Choosing moments to bound the energy of a C₂₀H₁₂ hydrocarbon with one square and four hexagons in the Hubbard model

The molecule is C₂₀H₁₂, with the SMILES C1=CC=C2C=C3C(=CC2=C1)C1=CC2=CC=CC=C2C=C31. Its 20 carbons, numbered in that order, have one π orbital each, and the 24 bonds are 1–2–…–10, 11–12–…–20, 1–10, 4–9, 6–20, 7–11, 11–20 and 13–18. The Hamiltonian is H = −t Σ hᵢⱼ + U Σ nᵢ↑nᵢ↓, where hᵢⱼ = Σσ (c†ᵢσ cⱼσ + h.c.) hops along a bond. Here t = 1 and U = 1, so energies are in units of t.

E₀ is the lowest energy of this finite lattice model with 20 π electrons. Which of 11 families of constraints raise a lower bound on it most?

Bounds are rounded outwards (lower ones down, upper ones up). Unless stated otherwise, gaps and percentages come from the printed numbers.

The Hückel levels are ±2.596, ±2.247, ±2, ±1.414 (twice), ±1.263, ±1.183, ±0.802, ±0.555 and ±0.516, so 20 free electrons close a shell below a gap of 1.032, at a total of −27.98. With the interaction, the best determinant found gives E₀ ≤ −22.97980, and a matrix-product state of bond dimension 200 gives E₀ ≤ −23.29979. Their difference, 0.31999, serves as the correlation energy.

A ground state makes the matrix ⟨A†B⟩ positive semidefinite for A, B in any list of operators, and has ⟨A†(Σnᵢ − 20)⟩ = 0, so the least ⟨H⟩ under these conditions is a lower bound. The first list has 1, cᵢσ, nᵢ, nᵢ↑nᵢ↓, cᵢ↑cᵢ↓, the spins Sᵢ and their adjoints. Averaging over spin rotations, particle–hole conjugation and the four permutations of the atoms that preserve H leaves 255 unknown moments, and the bound is −27.97981, which up to rounding is no better than dropping the interaction. No state has the optimal moments found. They make atom 1 empty, single and double with probabilities p₀ = 0.000, p₁ = 1.000 and p₂ = 0.000, for which Cauchy–Schwarz limits √(⟨h₁₂⟩² + ⟨h₁,₁₀⟩²) to √(8p₁)(√p₀ + √p₂) = 0.00, yet they have √(1.228² + 1.421²) = 1.88.

At atom 4 the equations of motion are
  [c₄↑, H] = −c₃↑ − c₅↑ − c₉↑ + n₄↓c₄↑,
  [n₄↓c₄↑, H] = n₄↓c₄↑ − (n₄↓c₃↑ − S⁻₄c₃↓ + c†₃↓c₄↑c₄↓) − (n₄↓c₅↑ − S⁻₄c₅↓ + c†₅↓c₄↑c₄↓) − (n₄↓c₉↑ − S⁻₄c₉↓ + c†₉↓c₄↑c₄↓).
They suggest some of these 11 candidates, each taken together with adjoints, spin-rotated images and i ↔ j:
- Hubbard operators: nᵢ↓cᵢ↑ on the 20 atoms
- hops: Σσ c†ᵢσ cⱼσ on the 24 bonds
- singlet pairs: cᵢ↑cⱼ↓ − cᵢ↓cⱼ↑ on the 24 bonds
- spin-dressed electrons: Sᶻᵢcⱼ↑ + S⁻ᵢcⱼ↓ on the 24 bonds
- charge-dressed electrons: nᵢcⱼ↑ on the 24 bonds
- pair-dressed holes: c†ⱼ↓cᵢ↑cᵢ↓ on the 24 bonds
- electron triples: cᵢ↑cᵢ↓cⱼ↑ on the 24 bonds
- distant spin dressings: Sᶻᵢcₖ↑ + S⁻ᵢcₖ↓ on the 34 pairs i, k two bonds apart
- distant pair dressings: c†ₖ↓cᵢ↑cᵢ↓ on the 34 pairs i, k two bonds apart
- two-site density matrices: ρ ⪰ 0 on the 24 bonds
- stationarity conditions: ⟨[H, A†B]⟩ = 0, true of any eigenstate, for A and B of the form cᵢ↑ or nᵢ↓cᵢ↑

Each round tries every candidate left. The table gives the share of the remaining gap that it closes, and the best is kept. A row ends when its family is kept, and too large means over 3500 moments. Nothing tried in round 5 reaches 2%, so we stop there. Figures for sets whose bounds aren't printed use unrounded values.

candidate | round 1 | round 2 | round 3 | round 4 | round 5
Hubbard operators | 95%
hops | 35% | 0% | 0% | 0.3% | 0.1%
singlet pairs | 37% | 0% | 0% | 0% | 0%
spin-dressed electrons | 0% | 49%
charge-dressed electrons | 53% | 20% | 9% | 13%
pair-dressed holes | 43% | 8% | 3% | 5% | too large
electron triples | 0% | 0% | 0% | 0% | 0%
distant spin dressings | 0% | 29% | 36%
distant pair dressings | 0% | 7% | 10% | 5% | too large
two-site density matrices | 27% | 0% | 0% | 0% | 0%
stationarity conditions | 0% | 0% | 0.2% | 0.1% | 0.1%

round | added | moments | largest block | seconds for the kept set | E₀ ≥ | gap/correlation energy
1 | Hubbard operators | 330 | 10 | 0.2 | −23.55002 | 78%
2 | spin-dressed electrons | 685 | 22 | 0.8 | −23.42851 | 40%
3 | distant spin dressings | 1647 | 39 | 5.2 | −23.38234 | 26%
4 | charge-dressed electrons | 2566 | 51 | 20 | −23.37202 | 23%

The spin-dressed electrons work together with the Hubbard operators: they raise the bound by under 0.001 in round 1, but by 0.12151 in round 2. Once the Hubbard operators are in, the gain from charge-dressed electrons falls from 2.484 to 0.051. Leaving one family out of the final set multiplies its gap by 14 (Hubbard operators), 1.75 (spin-dressed electrons), 1.63 (distant spin dressings) and 1.14 (charge-dressed electrons).

Here are some uncertified moments of the optima found, beside the symmetry-averaged trial state's. Spin correlations are left out where the energy needn't fix them yet.

moment | round 1 | round 2 | round 4 | trial state
⟨n₁↑n₁↓⟩ | 0.196 | 0.207 | 0.210 | 0.216
⟨n₃↑n₃↓⟩ | 0.191 | 0.203 | 0.208 | 0.215
⟨n₄↑n₄↓⟩ | 0.204 | 0.216 | 0.219 | 0.225
⟨n₅↑n₅↓⟩ | 0.187 | 0.200 | 0.206 | 0.214
⟨n₆↑n₆↓⟩ | 0.194 | 0.207 | 0.213 | 0.219
⟨h₁₂⟩ | 1.215 | 1.215 | 1.210 | 1.211
⟨h₁,₁₀⟩ | 1.381 | 1.391 | 1.396 | 1.404
⟨h₃₄⟩ | 1.121 | 1.125 | 1.126 | 1.125
⟨h₄₅⟩ | 1.054 | 1.051 | 1.046 | 1.042
⟨h₄₉⟩ | 1.016 | 1.026 | 1.030 | 1.040
⟨h₅₆⟩ | 1.386 | 1.403 | 1.414 | 1.428
⟨h₆₇⟩ | 0.942 | 0.949 | 0.954 | 0.958
⟨S₁·S₂⟩ | – | −0.183 | −0.175 | −0.168
⟨S₁·S₁₀⟩ | – | −0.238 | −0.233 | −0.230
⟨S₃·S₄⟩ | – | −0.156 | −0.149 | −0.143
⟨S₄·S₅⟩ | – | −0.138 | −0.129 | −0.122
⟨S₄·S₉⟩ | – | −0.127 | −0.120 | −0.120
⟨S₅·S₆⟩ | – | −0.247 | −0.240 | −0.238

With the multipliers checked in interval arithmetic, the families kept give −23.37202 ≤ E₀ ≤ −23.29979. For other values of U, here is the bracket with the first list and Hubbard operators, and the share of it that one more family closes.

U | 2 | 4 | 8 | 16
E₀ ≤ | −19.267 | −13.249 | −7.486 | −3.896
E₀ ≥ | −20.121 | −15.305 | −9.995 | −5.662
hops | 0% | 0% | 0% | 0%
singlet pairs | 0% | 0% | 0% | 0%
spin-dressed electrons | 52% | 50% | 50% | 54%
charge-dressed electrons | 19% | 18% | 18% | 16%
pair-dressed holes | 7% | 6% | 4% | 2%
electron triples | 0% | 0% | 0% | 0%
distant spin dressings | 27% | 22% | 18% | 11%
distant pair dressings | 5% | 2% | 1% | 0.1%
two-site density matrices | 0% | 0% | 0% | 0%
stationarity conditions | 0% | 0% | 0% | 0%